Weighted Anderson clusters for the spin-(1, 3/2) Heisenberg sawtooth chain with biquadratic exchange

Each cell n ∈ ℤ has spins aₙ and bₙ of lengths 1 and 3/2 (ħ = 1), and

H = Σₙ [aₙ·bₙ + bₙ·aₙ₊₁ + 1.5 aₙ·aₙ₊₁ − 0.5 [(aₙ·bₙ)² + (bₙ·aₙ₊₁)²] − 0.75 (aₙ·aₙ₊₁)²].

Bound the ground-state energy per cell, e, by sharing each coupling among its copies in a finite cluster, equally and then optimally.

Gaps come from the printed, rounded bounds.

If the translates of K add up to H, then e is at least K's lowest level. All bounds are verified and rounded outwards. On the consecutive sites a₁, b₁, a₂, equal shares give

K = a₁·b₁ + b₁·a₂ + (3/2) a₁·a₂ − (1/2) [(a₁·b₁)² + (b₁·a₂)²] − (3/4) (a₁·a₂)².

For total spin 3/2, with a₁ + b₁ of length ½, 3/2 or 5/2, the matrix is [[−179/24, −5√2/6, −5√3/8], [−5√2/6, −161/30, −√6/10], [−5√3/8, −√6/10, −327/40]]. The sectors of K begin at −9.125 for total spin ½ (2 multiplets), −(14 + √19)/2 ≈ −9.1794 for 3/2 (3), −2.625 for 5/2 (2) and 1.5 for 7/2 (1). So e ≥ −9.180.

On the consecutive sites a₁, b₁, a₂, b₂, a₃ (written a₁…a₃), equal shares give

K = (1/2) (a₁·b₁ + a₂·b₂ + b₁·a₂ + b₂·a₃) + (3/4) (a₁·a₂ + a₂·a₃) − (1/4) [(a₁·b₁)² + (a₂·b₂)² + (b₁·a₂)² + (b₂·a₃)²] − (3/8) [(a₁·a₂)² + (a₂·a₃)²].

The lowest sectors of K begin at −9.002 for total spin 0 (7 multiplets), −8.855 for 1 (18), −8.859 for 2 (21), −7.110 for 3 (17) and −7.188 for 4 (10). So e ≥ −9.002.

The lowest multiplet has ⟨a₁·b₁⟩ = −2.35 and ⟨a₂·b₂⟩ = −1.78; ⟨b₁·a₂⟩ = −1.78 and ⟨b₂·a₃⟩ = −2.35; ⟨(a₁·b₁)²⟩ = 5.76 and ⟨(a₂·b₂)²⟩ = 4.64; ⟨(b₁·a₂)²⟩ = 4.64 and ⟨(b₂·a₃)²⟩ = 5.76. To first order, moving part of a positive coupling to a copy with a higher mean, or of a negative coupling to a copy with a lower mean, raises the level. Optimizing and rounding gives

K = 0.4 a₁·b₁ + 0.6 a₂·b₂ + 0.6 b₁·a₂ + 0.4 b₂·a₃ + 0.75 a₁·a₂ + 0.75 a₂·a₃ − 0.1 (a₁·b₁)² − 0.4 (a₂·b₂)² − 0.4 (b₁·a₂)² − 0.1 (b₂·a₃)² − 0.375 (a₁·a₂)² − 0.375 (a₂·a₃)².

The lowest sectors of K begin at −8.725 for total spin 0, −8.576 for 1, −8.7303 for 2, −8.158 for 3 and −8.461 for 4. So e ≥ −8.731. This cluster's −8.728 in the table below uses the shares before rounding.

Matrix-product states of bond dimension χ give e ≤ −7.672 (χ = 2), −8.352 (χ = 4), −8.451 (χ = 8), −8.481 (χ = 16), −8.486 (χ = 32) and −8.487 (χ = 48). For 9 of the 11 clusters tried, picked by their results, the table has the lower bound with equal shares, that level's total spin, and the bound with optimized shares. A gap is the distance to −8.487 as a fraction of that bound's depth below the infinite-temperature energy of −3.5.

cluster | spins | states | equal shares | total spin | gap | optimized | gap | time
a₁b₁a₂ | 3 | 36 | −9.180 | 3/2 | 14% | −9.180 | 14% | 0.01 s
a₁…b₂ | 4 | 144 | −10.049 | 3 | 31% | −9.180 | 14% | 0.03 s
a₁…a₃ | 5 | 432 | −9.002 | 0 | 10% | −8.728 | 4.8% | 0.08 s
a₁…b₃ | 6 | 1728 | −9.343 | ½ | 17% | −8.680 | 3.9% | 0.4 s
b₁…a₄ | 6 | 1728 | −9.343 | ½ | 17% | −8.680 | 3.9% | 0.4 s
a₁…a₄ | 7 | 5184 | −8.868 | ½ | 7.6% | −8.597 | 2.2% | 0.9 s
b₁…b₄ | 7 | 6912 | −9.350 | 1 | 17% | −8.656 | 3.4% | 2 s
a₁…b₄ | 8 | 20736 | −9.011 | 0 | 11% | −8.581 | 1.9% | 6 s
b₁…a₅ | 8 | 20736 | −9.011 | 0 | 11% | −8.581 | 1.9% | 5 s

So −8.581 ≤ e ≤ −8.487. The lower bound comes from the row a₁…b₄, by a separate certificate that is not printed. Optimized, a₁…a₃ already beats the −8.868 of seven spins with equal shares. On b₁…a₄ optimizing gains 0.663. With the rest kept equal, reweighting aₙ·bₙ and bₙ·aₙ₊₁ alone recovers 90% of the unrounded gain; aₙ·aₙ₊₁ alone, 18%; (aₙ·bₙ)² and (bₙ·aₙ₊₁)² alone, 56%; (aₙ·aₙ₊₁)² alone, 28% (separate gains need not add up).

On b₁…a₅, the rounded shares below, listed from left to right, prove e ≥ −8.590. This cluster's −8.581 in the table above uses the shares before rounding. At the optimum, some state of the lowest level gives all copies of a term one mean. The means are uncertified.

term | copies' means at equal shares | new shares | common mean at the optimum | trial state
aₙ·bₙ | −1.84, −2.05, −0.84 | 0.24, 0.43, 0.33 | −1.457 | −1.478
bₙ·aₙ₊₁ | −1.78, 0.42, −0.03, 0.23 | 0.03, 0.37, 0.4, 0.2 | −1.370 | −1.478
aₙ·aₙ₊₁ | −0.64, −0.35, −1.41 | 0.53, 0.5, 0.47 | 0.094 | 0.190
(aₙ·bₙ)² | 4.89, 5.58, 4.13 | −0.1, −0.25, −0.15 | 4.725 | 4.677
(bₙ·aₙ₊₁)² | 4.65, 2.75, 2.96, 3.39 | −0.02, −0.2, −0.23, −0.05 | 4.600 | 4.677
(aₙ·aₙ₊₁)² | 1.96, 1.90, 3.30 | −0.16, −0.51, −0.08 | 1.643 | 1.520

Periodic rings have the uncertified energies per cell −8.5681 for 3 cells (inside [−8.581, −8.487]) and −8.5154 for 4 (inside).